Three charges, L = 1 with even parity, symmetric: a lower bound from the local energy, built term by term

Particles 1, 2 and 3 move with masses 1, 1 and 4 and charges −1, −1 and 2, and their centre of mass is at rest. The distances of 1 and 2 from 3 are a and b, and from each other u. Throughout, ∇² stands for Σ∇ᵢ²/mᵢ and ∇f·∇g for Σ∇ᵢf·∇ᵢg/mᵢ, summed over the moving particles. E is the lowest level with orbital angular momentum 1 and even parity whose spatial wave function is symmetric in 1 and 2. In units with ħ = 1, in which the Coulomb energy of unit charges at unit distance is 1,
  H = −∇²/2 + V, with V = −2/a − 2/b + 1/u.
A large variational calculation gives E ≈ −0.463999 (computed), and the continuum for this symmetry starts at −0.4 (the symmetry rules out s orbitals). The task is to prove a lower bound without a basis set.

Use Hylleraas's coordinates s = a + b, t = a − b and u. Let p = ab, and let c = (a² + b² − u²)/(2ab) be the cosine of the angle at 3. So V = 1/u − 2s/p, and the configurations are |t| ≤ u ≤ s. The Cartesian coordinates x₁, y₁, x₂, y₂ are measured from 3. The lowest state with angular momentum 0 about the z axis is unique and has no nodes beyond those that its symmetry forces, so it is χ times a function of s, t and u that is even in t, where χ = (x₁y₂ − y₁x₂)st. As ∇²χ = 0, ∇²(χf) = χΔf, where Δf = ∇²f + 2∇χ·∇f/χ. Then
  |∇s|² = 5/2 + c/2, |∇t|² = 5/2 − c/2, |∇u|² = 2, ∇s·∇t = 0, ∇s·∇u = s(1 − c)/u, ∇t·∇u = t(1 + c)/u, Δs = 5/s + 5s/p + c/s, Δt = 5/t − 5t/p − c/t, Δu = 12/u.

The local energy of φ = χ exp(−S) is
  W = Hφ/φ = V + ΔS/2 − |∇S|²/2.
For any state ψ of this form, integration by parts gives ⟨ψ|H − W|ψ⟩ = ∫|∇ψ − ψ∇φ/φ|²/2 ≥ 0, so E ≥ inf W (Barta's inequality). Here S must be finite inside the region. It may have cusps, but no kink across a surface, which would add a delta function to W. W is concave in the coefficients of S, so optimizing them is a convex problem with one constraint for each configuration, and only a few constraints are active. Adding a multiple of f to S changes W at the rate Δf/2 − ∇S·∇f. It can raise the best bound by at most its coefficient times the sum of these rates, weighted by the active constraints' Lagrange multipliers. Limits are for ε → 0⁺. Where W diverges, the constraint is that its leading coefficient is not negative, and the rates are those of that coefficient. The rates use the printed coefficients. Multipliers and optimized values are only computed. The multipliers add up to 1, apart from those where W diverges, and negligible ones are left out. “Proved” means that W ≥ the bound, with its denominators cleared, was verified rigorously for all configurations by Bernstein subdivision. Proved bounds are rounded down, and the gaps and their percentages come from the bounds and E as printed.

Start with S = αs + βu, for which
  W = 5α/(2s) + (6β + 1)/u − 5α²/4 − β² − αβs(1 − c)/u + (5α − 4)s/(2p) + αc/(2s) − α²c/4.
With β = 0 and α = 0.8, E ≥ −0.96 is proved, which leaves a gap of 0.50 to the computed E.
At the optimum, the active constraints are:
  (1) s = 2/ε, t = 1/ε, u = 1/ε (both far away, in line on the same side of 3): W → −3α²/2 − β², multiplier 1
  (2) s = 10 + ε, t = 10, u = 10 (particle 2 at 3, in line on the same side of 3): εW → 5α − 4, multiplier 0.48

Each new term comes from a scan of simple ones, with constants sized from the variational wave function. Every candidate in turn is added, with all the coefficients roughly optimized, and one is picked by how much of the gap it closes, with a penalty for a long Δf. The other candidates shown are sampled afterwards, favouring those that gain, but leaving out any that beat it or nearly tie. Pairs of the candidates shown are tried too, though some may be skipped. A pair is kept only if it looks clearly better than those tried that include the term picked and have no tiny coefficient. The search also tries dropping a term that it added earlier, or changing any constant in it. These tries are reported only when they are adopted.

Round 1. About 110 candidates are tried for a term γf, including these:
  f = t²/(100 + s²), Δf = 3(5 − c)/(100 + s²) − 10t²/(p(100 + s²)) − 3t²(5 + c)/(100 + s²)² − 10s²t²/(p(100 + s²)²) + 4s²t²(5 + c)/(100 + s²)³.
  f = ln(10 + a) + ln(10 + b), Δf = 5/(a(10 + a)) + (5 + c)/(2s(10 + a)) + (5 − c)/(2t(10 + a)) − 5/(4(10 + a)²) + 5/(b(10 + b)) + (5 + c)/(2s(10 + b)) + (c − 5)/(2t(10 + b)) − 5/(4(10 + b)²).
  f = s², Δf = 15 + 10s²/p + 3c. It makes ε²W → −6γ² at s = 1/ε + 10, t = 0, u = 10, so γ = 0.
  f = t²/(s + u), Δf = 2(6s³u − 10s²t² − 27st²u + 3su³ + 2t⁴ + t²u²)/(su(s + u)(s² − t²)).
With all the coefficients optimized again:
  f | rates at (1), (2) | weighted sum | best γ | bound
  t²/(100 + s²) | 0, −0.75 | −0.36 | no gain (meaning under about 1% of what is left to gain)
  ln(10 + a) + ln(10 + b) | 0, 0.5 | 0.24 | 9.8 | −0.51
  t²/(s + u) | 0.27, −6.3 | −2.8 | −0.16 | −0.62
Keep ln(10 + a) + ln(10 + b), so that S = αs + βu + γ(ln(10 + a) + ln(10 + b)).
With γ = 10, β = 0.04 and α = −0.05, E ≥ −0.51 is proved, which leaves a gap of 0.046.
At the optimum, the active constraint is:
  (1) s = 14.3, t = 9.9, u = 12 (82° apart as seen from 3): multiplier 1

Round 2. About 110 candidates are tried for a term δf, including these:
  f = su²/(100 + s² + t²).
  f = u²/(50 + s)³, Δf = 28/(50 + s)³ + 12s(c − 1)/(50 + s)⁴ − 3u²(5 + c)/(s(50 + s)⁴) − 15su²/(p(50 + s)⁴) + 6u²(5 + c)/(50 + s)⁵.
  f = t²/u, Δf = −4t²(3 + c)/u³ + 3(5 − c)/u − 10t²/(up).
  f = u²/(20 + s)³, Δf = 28/(20 + s)³ + 12s(c − 1)/(20 + s)⁴ − 3u²(5 + c)/(s(20 + s)⁴) − 15su²/(p(20 + s)⁴) + 6u²(5 + c)/(20 + s)⁵.
  f = t²/(3 + u), Δf = 3(5 − c)/(3 + u) − 10t²/(p(3 + u)) − 4t²(4 + c)/(u(3 + u)²) + 4t²/(3 + u)³.
The rates are left out, because not all their weighted sums are reliable.
With all the coefficients optimized again:
  f | best δ | bound
  su²/(100 + s² + t²) | 0.055 | −0.505
  u²/(50 + s)³ | 470 | −0.506
  t²/u | −0.080 | −0.486
  u²/(20 + s)³ | 68 | −0.506
  t²/(3 + u) | −0.065 | −0.493
Keep t²/u, so that S = αs + βu + γ(ln(10 + a) + ln(10 + b)) + δt²/u.
With δ = −0.08, γ = 3, β = −0.02 and α = 0.4, E ≥ −0.487 is proved, which leaves a gap of 0.023.
At the optimum, the active constraints are:
  (1) s = 18.3, t = 14, u = 16.2 (88° apart as seen from 3): multiplier 0.79
  (2) s = 7.7, t = 0, u = 4.8 (77° apart as seen from 3): multiplier 0.21

Round 3. About 100 candidates are tried for a term ηf, including these:
  f = t², Δf = 15 − 10t²/p − 3c. It makes ε²W → −4η² at s = 2/ε, t = 1/ε, u = 1/ε, so η = 0.
  f = t⁴/(20 + s)³, Δf = 10t²(5 − c)/(20 + s)³ − 20t⁴/(p(20 + s)³) − 3t⁴(5 + c)/(s(20 + s)⁴) − 15st⁴/(p(20 + s)⁴) + 6t⁴(5 + c)/(20 + s)⁵.
  f = u²/(5 + s)², Δf = 28/(5 + s)² + 8s(c − 1)/(5 + s)³ − 2u²(5 + c)/(s(5 + s)³) − 10su²/(p(5 + s)³) + 3u²(5 + c)/(5 + s)⁴.
  f = ln(300 + s² + t²), Δf = 2(10500 + 29s² + 29t² + 2u²)/(300 + s² + t²)².
  f = st²/(300 + s² + t²).
With all the coefficients optimized again:
  f | rates at (1), (2) | weighted sum | best η | bound
  t⁴/(20 + s)³ | −0.0087, 0 | −0.0069 | no gain
  u²/(5 + s)² | −0.0021, 0.037 | 0.0061 | 0.30 | −0.4846
  ln(300 + s² + t²) | −0.012, 0.027 | −0.0038 | −0.29 | −0.4849
  st²/(300 + s² + t²) | −0.19, 0.15 | −0.12 | −0.12 | −0.4791
Keep st²/(300 + s² + t²), so that S = αs + βu + γ(ln(10 + a) + ln(10 + b)) + δt²/u + ηst²/(300 + s² + t²).
With η = −0.12, δ = −0.06, γ = 2.5, β = −0.01 and α = 0.432, E ≥ −0.4795 is proved, which leaves a gap of 0.016.
At the optimum, the active constraints are:
  (1) s = 12.6, t = 7.4, u = 10.2 (87° apart as seen from 3): multiplier 0.88
  (2) s = 105.1, t = 99.5, u = 99.5 (in line on the same side of 3): multiplier 0.07
  (3) s = 7.3, t = 5.3, u = 7.3 (in line on opposite sides of 3): multiplier 0.05
  (4) s = ε + ε², t = ε, u = ε (both at 3, in line on the same side of 3): ε²W → 5α + γ/2 − 10δ − 4, multiplier 0.011

Round 4. About 100 candidates are tried for a term ζf, including these:
  f = 1/(10 + s + u), Δf = −(5 + c)/(s(10 + s + u)²) − 12/(u(10 + s + u)²) − 5s/(p(10 + s + u)²) + (9 + c)/(10 + s + u)³ + 4s(1 − c)/(u(10 + s + u)³).
  f = u²/(5 + s), Δf = 28/(5 + s) + 4s(c − 1)/(5 + s)² − u²(5 + c)/(s(5 + s)²) − 5su²/(p(5 + s)²) + u²(5 + c)/(5 + s)³.
  f = u³/(20 + s)³, Δf = 48u/(20 + s)³ + 18su(c − 1)/(20 + s)⁴ − 3u³(5 + c)/(s(20 + s)⁴) − 15su³/(p(20 + s)⁴) + 6u³(5 + c)/(20 + s)⁵.
  f = ln(30 + a²) + ln(30 + b²), Δf = 25/(2(30 + a²)) + a(5 + c)/(s(30 + a²)) + a(5 − c)/(t(30 + a²)) − 5a²/(30 + a²)² + 25/(2(30 + b²)) + b(5 + c)/(s(30 + b²)) + b(c − 5)/(t(30 + b²)) − 5b²/(30 + b²)².
With all the coefficients optimized again:
  f | rates at (1), (2), (3), (4) | weighted sum | best ζ | bound
  1/(10 + s + u) | 0.00031, 0.0000045, −0.0018, −0.05 | −0.00037 | −2.7 | −0.4788
  u²/(5 + s) | 0.095, 1.5, −1.2, 0 | 0.13 | 0.044 | −0.4758
  u³/(20 + s)³ | 0.0013, 0.017, −0.0068, 0 | 0.0020 | 2.5 | −0.4773
  ln(30 + a²) + ln(30 + b²) | 0.0015, −0.012, 0.20, 0 | 0.010 | 0.032 | −0.4789
Keep u²/(5 + s), so that S = αs + βu + γ(ln(10 + a) + ln(10 + b)) + δt²/u + ηst²/(300 + s² + t²) + ζu²/(5 + s).
With ζ = 0.044, η = −0.17, δ = −0.04, γ = 3.2, β = −0.06 and α = 0.402, E ≥ −0.4763 is proved, which leaves a gap of 0.012.
At the optimum, the active constraints are:
  (1) s = 13.5, t = 7.5, u = 10.1 (74° apart as seen from 3): multiplier 0.84
  (2) s = 10.2, t = 7.7, u = 10.2 (in line on opposite sides of 3): multiplier 0.12
  (3) s = 1/ε + 3.6, t = 1/ε, u = 1/ε + 3.6 (particle 1 far away, in line on opposite sides of 3): multiplier 0.04
  (4) s = 3 + ε, t = 3, u = 3 (particle 2 at 3, in line on the same side of 3): εW → 5α + γ/2 − 10δ − 45ζ/64 − 15η/106 − 4, multiplier 0.014
Constraint (3) lies on s = 1/ε + ℓ, t = 1/ε, u = 1/ε + ℓ for some ℓ, where
  W → (10α − 20δ − 10ζ − 5η − 8)/(2ℓ) + 5γ/(ℓ(10 + 0.5ℓ)) − 5γ/(8(10 + 0.5ℓ)²) − (α + β − δ + ζ + 0.5γ/(10 + 0.5ℓ))² − 3(2δ + 0.5η − 0.5γ/(10 + 0.5ℓ))²/2.

Round 5. About 100 candidates are tried for a term κf, including these:
  f = ln(500 + u²), Δf = 28/(500 + u²) − 8u²/(500 + u²)².
  f = u²/(10 + u), Δf = 28/(10 + u) − 20u/(10 + u)² + 4u²/(10 + u)³.
  f = ln(1 + s − u), Δf = (5 + c)/(s(1 + s − u)) − 12/(u(1 + s − u)) + 5s/(p(1 + s − u)) − (9 + c)/(2(1 + s − u)²) + 2s(1 − c)/(u(1 + s − u)²).
Two more from the sample are left out, because their weighted sums of rates are unreliable.
With all the coefficients optimized again:
  f | rates at (1), (2), (3), (4) | weighted sum | best κ | bound
  ln(500 + u²) | 0.0075, −0.020, 0, 0 | 0.0039 | 1.4 | −0.4735
  u²/(10 + u) | 0.145, −0.466, −1.12, 0 | 0.021 | 0.053 | −0.4755
  ln(1 + s − u) | −0.17, 1.9, 1.4, 5 | 0.21 | 0.036 | −0.4739
Keep ln(500 + u²), so that S = αs + βu + γ(ln(10 + a) + ln(10 + b)) + δt²/u + ηst²/(300 + s² + t²) + ζu²/(5 + s) + κ ln(500 + u²).
With κ = 1.4, ζ = 0.03, η = −0.16, δ = −0.045, γ = 3.02, β = −0.09 and α = 0.409, E ≥ −0.4738 is proved, which leaves a gap of 0.0098.
At the optimum, the active constraints are:
  (1) s = 12.8, t = 6.7, u = 9.3 (73° apart as seen from 3): multiplier 0.76
  (2) s = 14.9, t = 11.6, u = 14.9 (in line on opposite sides of 3): multiplier 0.21
  (3) s = 1/ε + 4, t = 1/ε, u = 1/ε (particle 1 far away, in line on the same side of 3): multiplier 0.03
  (4) s = 2 + ε, t = 2, u = 2 (particle 2 at 3, in line on the same side of 3): εW → 5α + γ/2 − 10δ − 20ζ/49 − 5η/77 − 4, multiplier 0.019
Constraint (3) lies on s = 1/ε + ℓ, t = 1/ε, u = 1/ε for some ℓ, where
  W → (10α − 20δ − 10ζ − 5η − 8)/(2ℓ) + 5γ/(ℓ(10 + 0.5ℓ)) − 5γ/(8(10 + 0.5ℓ)²) − 3(α − ζ + 0.5γ/(10 + 0.5ℓ))²/2 − (β + δ + 2ζ + 0.5η − 0.5γ/(10 + 0.5ℓ))².

Round 6. About 60 candidates are tried for a term νf, including these:
  f = t²/(s + u).
  f = t²u/s², Δf = 4t²(3 + 2c)/(s²u) + 3u(5 − c)/s² + t²u(5 + c)/s⁴ − 20t²u/(s²p).
  f = t²/(10 + u), Δf = 3(5 − c)/(10 + u) − 10t²/(p(10 + u)) − 4t²(4 + c)/(u(10 + u)²) + 4t²/(10 + u)³.
  f = ln(300 + t²), Δf = 3(5 − c)/(300 + t²) − 10t²/(p(300 + t²)) + 2t²(c − 5)/(300 + t²)².
  f = t²/(30 + u)², Δf = 3(5 − c)/(30 + u)² − 10t²/(p(30 + u)²) − 8t²(4 + c)/(u(30 + u)³) + 12t²/(30 + u)⁴.
With all the coefficients optimized again:
  f | rates at (1), (2), (3), (4) | weighted sum | best ν | bound
  t²/(s + u) | 0.20, −0.18, −0.76, −6.3 | −0.028 | −0.045 | −0.4727
  t²u/s² | 0.57, −1.7, −0.29, −20 | −0.31 | −0.012 | −0.4713
  t²/(10 + u) | 0.17, −0.11, −1.9, −1.7 | 0.017 | no gain
  ln(300 + t²) | 0.0104, −0.0221, 0, −0.0658 | 0.0020 | 0.73 | −0.4731
  t²/(30 + u)² | 0.0021, −0.0012, 0, −0.020 | 0.00096 | 3.4 | −0.4722
Keep t²u/s², so that S = αs + βu + γ(ln(10 + a) + ln(10 + b)) + δt²/u + ηst²/(300 + s² + t²) + ζu²/(5 + s) + κ ln(500 + u²) + νt²u/s².
With ν = −0.012, κ = 1.2, ζ = 0.05, η = −0.22, δ = −0.03, γ = 2.58, β = −0.098 and α = 0.4353, E ≥ −0.4716 is proved, which leaves a gap of 0.0076.
At the optimum, the active constraints are:
  (1) s = 14.1, t = 7.8, u = 9.8 (61° apart as seen from 3): multiplier 0.56
  (2) s = 11.1, t = 7.4, u = 11.1 (in line on opposite sides of 3): multiplier 0.37
  (3) s = 2005, t = 2000, u = 2000 (in line on the same side of 3): multiplier 0.07
  (4) s = 2 + ε, t = 2, u = 2 (particle 2 at 3, in line on the same side of 3): εW → 5α + γ/2 − 10δ − 20ζ/49 − 5η/77 − 20ν − 4, multiplier 0.007

Round 7. About 8 candidates are tried for a term τf, including these:
  f = ln(300 + s² + t²).
  f = t². It makes ε²W → −4τ² at s = 2/ε, t = 1/ε, u = 1/ε, so τ = 0.
  f = u², Δf = 28. It makes ε²W → −4τ² at s = 1/ε, t = 0, u = 1/ε, so τ = 0.
  f = u³/s², Δf = 12u(3 + c)/s² + u³(5 + c)/s⁴ − 10u³/(s²p).
With all the coefficients optimized again:
  f | rates at (1), (2), (3), (4) | weighted sum | best τ | bound
  ln(300 + s² + t²) | −0.012, 0.029, −0.00049, 0 | 0.0040 | 0.29 | −0.4704
  u³/s² | 1.1, −3.2, 2.7, −10 | −0.45 | −0.0061 | −0.4700
Keep u³/s², so that S = αs + βu + γ(ln(10 + a) + ln(10 + b)) + δt²/u + ηst²/(300 + s² + t²) + ζu²/(5 + s) + κ ln(500 + u²) + νt²u/s² + τu³/s².
With τ = −0.006, ν = −0.01, κ = 1.2, ζ = 0.07, η = −0.21, δ = −0.035, γ = 2.2, β = −0.113 and α = 0.4626, E ≥ −0.4702 is proved, which leaves a gap of 0.0062.

In all, S = 0.4626s − 0.113u + 2.2(ln(10 + a) + ln(10 + b)) − 0.035t²/u − 0.21st²/(300 + s² + t²) + 0.07u²/(5 + s) + 1.2 ln(500 + u²) − 0.01t²u/s² − 0.006u³/s²
gives E ≥ −0.4702. The gap is 1.3% of the first one, and 9.7% of the binding energy. Optimized, all the terms give −0.4700, and leaving out one that was added earlier would give:
  without ln(10 + a) + ln(10 + b): −0.573
  without t²/u: −0.4777
  without st²/(300 + s² + t²): −0.4839
  without u²/(5 + s): −0.4763
  without ln(500 + u²): −0.4733
  without t²u/s²: −0.4718